Be₂He⁹⁺ as a scalene triangle: a two-sided bound from Temple's inequality, with the next level bounded by Sturmians

An electron moves around these fixed nuclei, with positions (x, y, z) in bohr:
  1: charge 2 at (−0.44, 0.06, 0)
  2: charge 4 at (−0.1, −0.08, 0)
  3: charge 4 at (0.16, 0.08, 0)
E is the ground-state energy. In atomic units, without the constant repulsion between the nuclei, H = −∇²/2 + V, where V is the sum over the nuclei of −(charge)/(distance from the nucleus). Write Δ for ∇².
A variational calculation with many Gaussians gives E ≈ −26.100 (computed). It guides the search, but the proof does not rely on it. The task is to bound E from both sides, without a basis set. Proved bounds are rounded outwards at each step, and the window comes from the printed bounds.

Let E₁ be the next level among states that are even in z, as the lowest one is. On these states (H − E)(H − E₁) ≥ 0, as no level lies between. For a trial state with mean ⟨H⟩ < E₁ and variance σ² = ⟨H²⟩ − ⟨H⟩², that gives
  ⟨H⟩ − σ²/(E₁ − ⟨H⟩) ≤ E ≤ ⟨H⟩ (Temple's inequality).
E₁ may be replaced by a proved lower bound that is still above ⟨H⟩, but not by a variational estimate, which is too high. So first bound E₁ from below.

Let T = (k² − ∇²)/2. By the Birman–Schwinger principle, H has as many levels below −k²/2 as −kT⁻¹V has eigenvalues above k. For one nucleus of charge Z, that operator's eigenvalues are Z/n, and its eigenfunctions are the Sturmians of shell n, which are hydrogen-like orbitals that all have the exponent k. Keep the shells n ≤ N on each nucleus, and raise its other eigenvalues to Z/(N + 1). In the inner product ⟨f|T|g⟩, that gives
  −kT⁻¹V ≤ C + F,
where the number C is the sum of Z/(N + 1) over the nuclei, and F is the sum of Z(1/n − 1/(N + 1)) times the projection on each shell that is kept. F has finite rank, so its eigenvalues are those of a small matrix of the Sturmians' overlaps. These are polynomials times exponentials, such as (1 + kR) exp(−kR) for two 1s Sturmians a distance R apart. If C plus F's second largest eigenvalue on these states is at most k, then E₁ ≥ −k²/2. Each step tries one more shell on each group of nuclei, up to N = 3, and keeps the best if it gains enough. Here are the smallest such k, rounded up, as shells are added, where N is listed for the groups of nuclei {1}, {2} and {3}:
  N | size of the matrix | C | k | F's two largest eigenvalues | −k²/2, rounded down
  1, 1, 1 | 3 | 5.000 | 6.27 | 2.960, 1.265 | −19.7
  2, 1, 1 | 6 | 4.667 | 6.06 | 3.176, 1.388 | −18.4
  1, 2, 1 | 6 | 4.333 | 6.05 | 3.614, 1.714 | −18.4 (kept)
  1, 1, 2 | 6 | 4.333 | 6.07 | 3.593, 1.730 | −18.5
  2, 2, 1 | 9 | 4.000 | 5.83 | 3.858, 1.823 | −17.0
  1, 3, 1 | 12 | 4.000 | 6.01 | 3.943, 2.009 | −18.1
  1, 2, 2 | 9 | 3.667 | 5.8 | 4.271, 2.124 | −16.9 (kept)
  2, 2, 2 | 12 | 3.333 | 5.55 | 4.541, 2.215 | −15.5 (kept)
  1, 3, 2 | 15 | 3.333 | 5.74 | 4.608, 2.405 | −16.5
  1, 2, 3 | 15 | 3.333 | 5.76 | 4.601, 2.419 | −16.6
One more step, not shown, raises the bound by less than 5% of its distance from the computed E, so it is not kept. At k = 5.55, the condition was verified in interval arithmetic, which proves E₁ ≥ −15.5.

Terms that are alike share a coefficient, and are written as sums:
  Σ is over all the nuclei
  Σ_B is over nucleus 2
  Σ_C is over nucleus 3
  Σ_K is over the pair (2, 3), 0.31 apart
  Σ_L is over the pair (1, 2), 0.37 apart
  Σ_M is over the pair (1, 3), 0.60 apart
Inside a sum, a is the electron's distance from the first nucleus and b from the second. So |∇a| = 1 and Δa = 2/a, and c = ∇a·∇b is the cosine of the angle between the directions to the two nuclei. Also r² = x² + y² + z².

Now take ψ = P, with P a combination of Slater-like functions, so that Hψ = VP − ΔP/2. The variance is the mean square of Hψ/ψ − ⟨H⟩, the deviation of the local energy. The tables of regions show where that is large, but do not steer the search. Each round scans a fixed list of functions, with exponents and constants sized from the variational calculation, skipping any that are nearly combinations of those in use. Of the candidates that do not raise ⟨H⟩ too far, it keeps the one that gives the least σ². The others shown are sampled afterwards, favouring a low σ² or ⟨H⟩ but leaving out near-ties with the one kept. These rounds are only computed, and the last state is then treated rigorously.

Using the computed E, draw an exponent at random near 0.9√(−2E), and round it. Start with equal orbitals on all the nuclei, P = Σ(exp(−6.2a)).
Then ⟨H⟩ ≈ −23.8 and σ² ≈ 160. Temple's correction is about 160/8.3 ≈ 19.

Round 1. The variance comes from these regions:
  region | probability | share of σ² | mean deviation there
  within 0.1 of nucleus 1 | 3% | 69% | 43
  within 0.1 of nucleus 2 | 4% | 3% | within ±0.5
  within 0.1 of nucleus 3 | 4% | 6% | 7
  in between | 85% | 22% | −2
  over 0.5 from every nucleus | 4% | under 0.5% | 0.1
Some of the candidates have these Laplacians:
  f = y² exp(−6.2√(0.05 + r²))/(0.05 + r²), Δf = (2/(0.05 + r²) − 43.4y²/((0.05 + r²)√(0.05 + r²)) − 14y²/(0.05 + r²)² + 38.44r²y²/(0.05 + r²)² + 31r²y²/((0.05 + r²)²√(0.05 + r²)) + 8r²y²/(0.05 + r²)³) exp(−6.2√(0.05 + r²)).
  f = Σ_M((a − b) exp(−6.2a)), Δf = Σ_M((2/a − 12.4(a − b)/a − 2/b + 12.4(c − 1) + 38.44(a − b)) exp(−6.2a)).
  f = Σ_K(exp(−3.1a − 3.1b)), Δf = Σ_K((−6.2/a − 6.2/b + 19.22(1 + c)) exp(−3.1a − 3.1b)).
  f = Σ_M((a + b)² exp(−3.1a − 3.1b)), Δf = Σ_M((4(a + b)/a − 6.2(a + b)²/a + 4(a + b)/b − 6.2(a + b)²/b + 4(1 + c) − 24.8(1 + c)(a + b) + 19.22(1 + c)(a + b)²) exp(−3.1a − 3.1b)).
  f = Σ_K(ab exp(−5a − 5b)), Δf = Σ_K((2a/b + 2b/a − 10a(2 + c) − 10b(2 + c) + 2c + 50ab(1 + c)) exp(−5a − 5b)).
With the coefficients that minimize σ² for each of the 90 candidates, the results include:
  function | its coefficient | ⟨H⟩ | σ²
  y² exp(−6.2√(0.05 + r²))/(0.05 + r²) | 1.5 | −23.96 | 150
  Σ_M((a − b) exp(−6.2a)) | 1.2 | −25.70 | 32.4
  Σ_K(exp(−3.1a − 3.1b)) | 10 | −25.91 | 12.4
  Σ_M((a + b)² exp(−3.1a − 3.1b)) | 7.4 | −21.95 | 68.5
  Σ_K(ab exp(−5a − 5b)) | 34 | −24.48 | 100
Keep Σ_K(exp(−3.1a − 3.1b)). Rounded, P = Σ(exp(−6.2a)) + 10 Σ_K(exp(−3.1a − 3.1b)).
Then ⟨H⟩ ≈ −25.9 and σ² ≈ 12. Temple's correction is about 12/10 ≈ 1.2.

Round 2. The variance comes from these regions:
  region | probability | share of σ² | mean deviation there
  within 0.1 of nucleus 1 | 1% | 24% | 15
  within 0.1 of nucleus 2 | 5% | 23% | −5
  within 0.1 of nucleus 3 | 4% | 11% | −2
  in between | 86% | 40% | 0.2
  over 0.5 from every nucleus | 4% | 2% | 2.2
Some of the candidates have these Laplacians:
  f = x exp(−6.2√(0.05 + r²))/(0.05 + r²), Δf = (−31x/((0.05 + r²)√(0.05 + r²)) − 10x/(0.05 + r²)² + 38.44r²x/(0.05 + r²)² + 31r²x/((0.05 + r²)²√(0.05 + r²)) + 8r²x/(0.05 + r²)³) exp(−6.2√(0.05 + r²)).
  f = Σ_K((a − b)² exp(−3.1a − 3.1b)), Δf = Σ_K((4(a − b)/a − 6.2(a − b)²/a − 4(a − b)/b − 6.2(a − b)²/b + 4(1 − c) + 19.22(1 + c)(a − b)²) exp(−3.1a − 3.1b)).
  f = Σ_K((a + b)² exp(−3.1a − 3.1b)), Δf = Σ_K((4(a + b)/a − 6.2(a + b)²/a + 4(a + b)/b − 6.2(a + b)²/b + 4(1 + c) − 24.8(1 + c)(a + b) + 19.22(1 + c)(a + b)²) exp(−3.1a − 3.1b)).
  f = Σ_L(exp(−3.1a − 6.2b)), Δf = Σ_L((−6.2/a − 12.4/b + 9.61(5 + 4c)) exp(−3.1a − 6.2b)).
With the coefficients that minimize σ² for each of the 89 candidates, the results include:
  function | its coefficient | ⟨H⟩ | σ²
  x exp(−6.2√(0.05 + r²))/(0.05 + r²) | −0.65 | −25.990 | 10.3
  Σ_K((a − b)² exp(−3.1a − 3.1b)) | 41 | −25.947 | 3.43
  Σ_M((a − b) exp(−6.2a)) | 1.1 | −26.014 | 2.46
  Σ_K((a + b)² exp(−3.1a − 3.1b)) | no gain (meaning under about 1%)
  Σ_L(exp(−3.1a − 6.2b)) | 5.6 | −26.041 | 6.70
Keep Σ_M((a − b) exp(−6.2a)). Rounded, P = Σ(exp(−6.2a)) + 3 Σ_K(exp(−3.1a − 3.1b)) + 1.1 Σ_M((a − b) exp(−6.2a)).
Then ⟨H⟩ ≈ −26.01 and σ² ≈ 2.5. Temple's correction is about 2.5/11 ≈ 0.23.

Round 3. The variance comes from these regions:
  region | probability | share of σ² | mean deviation there
  within 0.1 of nucleus 1 | under 0.5% | 5% | 2.6
  within 0.1 of nucleus 2 | 5% | 13% | −2.1
  within 0.1 of nucleus 3 | 5% | 11% | 1.6
  in between | 86% | 62% | −0.1
  over 0.5 from every nucleus | 4% | 9% | 2.3
Some of the candidates have these Laplacians:
  f = Σ_K(exp(−6.2b)/(0.3 + a)), Δf = Σ_K((−12.4/(b(0.3 + a)) + 38.44/(0.3 + a) − 2/(a(0.3 + a)²) + 12.4c/(0.3 + a)² + 2/(0.3 + a)³) exp(−6.2b)).
  f = Σ_K(exp(−4.96a − 1.24b)), Δf = Σ_K((−9.92/a − 2.48/b + 1.5376(17 + 8c)) exp(−4.96a − 1.24b)).
  f = Σ_L(exp(−1.24a − 4.96b)), Δf = Σ_L((−2.48/a − 9.92/b + 1.5376(17 + 8c)) exp(−1.24a − 4.96b)).
With the coefficients that minimize σ² for each of the 88 candidates, the results include:
  function | its coefficient | ⟨H⟩ | σ²
  Σ_K(exp(−6.2b)/(0.3 + a)) | −0.11 | −26.024 | 2.09
  Σ_K(exp(−4.96a − 1.24b)) | 0.54 | −26.047 | 1.79
  Σ_M((a + b)² exp(−3.1a − 3.1b)) | −0.55 | −26.041 | 2.06
  Σ_L(exp(−1.24a − 4.96b)) | 0.79 | −26.055 | 1.30
  Σ_K((a + b)² exp(−3.1a − 3.1b)) | −0.40 | −26.041 | 2.15
  Σ_L(exp(−3.1a − 6.2b)) | 1.0 | −26.063 | 1.36
Keep Σ_L(exp(−1.24a − 4.96b)). Rounded, P = Σ(exp(−6.2a)) + 3.7 Σ_K(exp(−3.1a − 3.1b)) + 1.1 Σ_M((a − b) exp(−6.2a)) + 0.8 Σ_L(exp(−1.24a − 4.96b)).
Then ⟨H⟩ ≈ −26.06 and σ² ≈ 1.3. Temple's correction is about 1.3/11 ≈ 0.12.

Round 4. The variance comes from these regions:
  region | probability | share of σ² | mean deviation there
  within 0.1 of nucleus 1 | under 0.5% | 9% | 0.3
  within 0.1 of nucleus 2 | 6% | 8% | −0.3
  within 0.1 of nucleus 3 | 4% | 8% | −1.3
  in between | 86% | 58% | within ±0.05
  over 0.5 from every nucleus | 4% | 17% | 2.3
Some of the candidates have these Laplacians:
  f = Σ_B(a³ exp(−6.2a)), Δf = Σ_B((12a − 49.6a² + 38.44a³) exp(−6.2a)).
  f = Σ_M(exp(−6.2b)/(1 + a)), Δf = Σ_M((−12.4/(b(1 + a)) + 38.44/(1 + a) − 2/(a(1 + a)²) + 12.4c/(1 + a)² + 2/(1 + a)³) exp(−6.2b)).
  f = Σ_C(exp(−20a)), Δf = Σ_C((400 − 40/a) exp(−20a)).
  f = Σ_M((a + b) exp(−3.1a − 3.1b)), Δf = Σ_M((2/a − 6.2(a + b)/a + 2/b − 6.2(a + b)/b − 12.4(1 + c) + 19.22(1 + c)(a + b)) exp(−3.1a − 3.1b)).
With the coefficients that minimize σ² for each of the 87 candidates, the results include:
  function | its coefficient | ⟨H⟩ | σ²
  Σ_B(a³ exp(−6.2a)) | −3.7 | −26.086 | 0.739
  Σ_M(exp(−6.2b)/(1 + a)) | 2.5 | −26.072 | 0.687
  Σ_C(exp(−20a)) | 0.044 | −26.058 | 1.22
  Σ_M((a + b) exp(−3.1a − 3.1b)) | −0.73 | −26.079 | 0.996
Keep Σ_M(exp(−6.2b)/(1 + a)). Rounded, P = Σ(exp(−6.2a)) + 8 Σ_K(exp(−3.1a − 3.1b)) + 0.8 Σ_M((a − b) exp(−6.2a)) + 4.4 Σ_L(exp(−1.24a − 4.96b)) + 2.5 Σ_M(exp(−6.2b)/(1 + a)).
Then ⟨H⟩ ≈ −26.072 and σ² ≈ 0.70. Temple's correction is about 0.70/11 ≈ 0.064.

Round 5. The variance comes from these regions:
  region | probability | share of σ² | mean deviation there
  within 0.1 of nucleus 1 | under 0.5% | 1% | −0.4
  within 0.1 of nucleus 2 | 6% | 8% | −0.6
  within 0.1 of nucleus 3 | 4% | 5% | −0.4
  in between | 86% | 60% | within ±0.05
  over 0.5 from every nucleus | 4% | 26% | 2.1
Some of the candidates have these Laplacians:
  f = Σ_M(exp(−6.2a)/(0.3 + b)), Δf = Σ_M((−12.4/(a(0.3 + b)) + 38.44/(0.3 + b) − 2/(b(0.3 + b)²) + 12.4c/(0.3 + b)² + 2/(0.3 + b)³) exp(−6.2a)).
  f = Σ_K(exp(−3.1a − 6.2b)), Δf = Σ_K((−6.2/a − 12.4/b + 9.61(5 + 4c)) exp(−3.1a − 6.2b)).
  f = Σ_C(exp(−6.2a)/(1 + a)), Δf = Σ_C((−12.4/(a(1 + a)) + 38.44/(1 + a) − 2/(a(1 + a)²) + 12.4/(1 + a)² + 2/(1 + a)³) exp(−6.2a)).
  f = r² exp(−6.2√(0.05 + r²)), Δf = (6 + 38.44r⁴/(0.05 + r²) + 6.2r⁴/((0.05 + r²)√(0.05 + r²)) − 43.4r²/√(0.05 + r²)) exp(−6.2√(0.05 + r²)).
  f = Σ_K(a exp(−6.2b)), Δf = Σ_K((2/a − 12.4a/b + 38.44a − 12.4c) exp(−6.2b)).
  f = Σ_B(a² exp(−6.2a)), Δf = Σ_B((6 − 37.2a + 38.44a²) exp(−6.2a)).
With the coefficients that minimize σ² for each of the 86 candidates, the results include:
  function | its coefficient | ⟨H⟩ | σ²
  Σ_M(exp(−6.2a)/(0.3 + b)) | −0.10 | −26.0722 | 0.676
  Σ_K(exp(−3.1a − 6.2b)) | no gain
  Σ_C(exp(−6.2a)/(1 + a)) | no gain
  r² exp(−6.2√(0.05 + r²)) | −5.3 | −26.0957 | 0.252
  Σ_K(a exp(−6.2b)) | −0.58 | −26.0763 | 0.640
  Σ_B(a² exp(−6.2a)) | −4.0 | −26.0956 | 0.279
Keep r² exp(−6.2√(0.05 + r²)). Rounded, P = Σ(exp(−6.2a)) + 6.7 Σ_K(exp(−3.1a − 3.1b)) + 0.9 Σ_M((a − b) exp(−6.2a)) + 3.3 Σ_L(exp(−1.24a − 4.96b)) + 1.7 Σ_M(exp(−6.2b)/(1 + a)) − 5r² exp(−6.2√(0.05 + r²)).
Then ⟨H⟩ ≈ −26.095 and σ² ≈ 0.26. Temple's correction is about 0.26/11 ≈ 0.024.
One more round still finds a gain, but only five rounds were planned, so stop here.

For the last state kept, integration with interval arithmetic on boxes, with separate bounds at the nuclei and far away, gives −26.0975 ≤ ⟨H⟩ ≤ −26.0934 and σ² ≤ 0.260. Temple's correction is at most 0.260/10.5 ≤ 0.0248, which proves −26.1223 ≤ E ≤ −26.0934, a window of 0.029.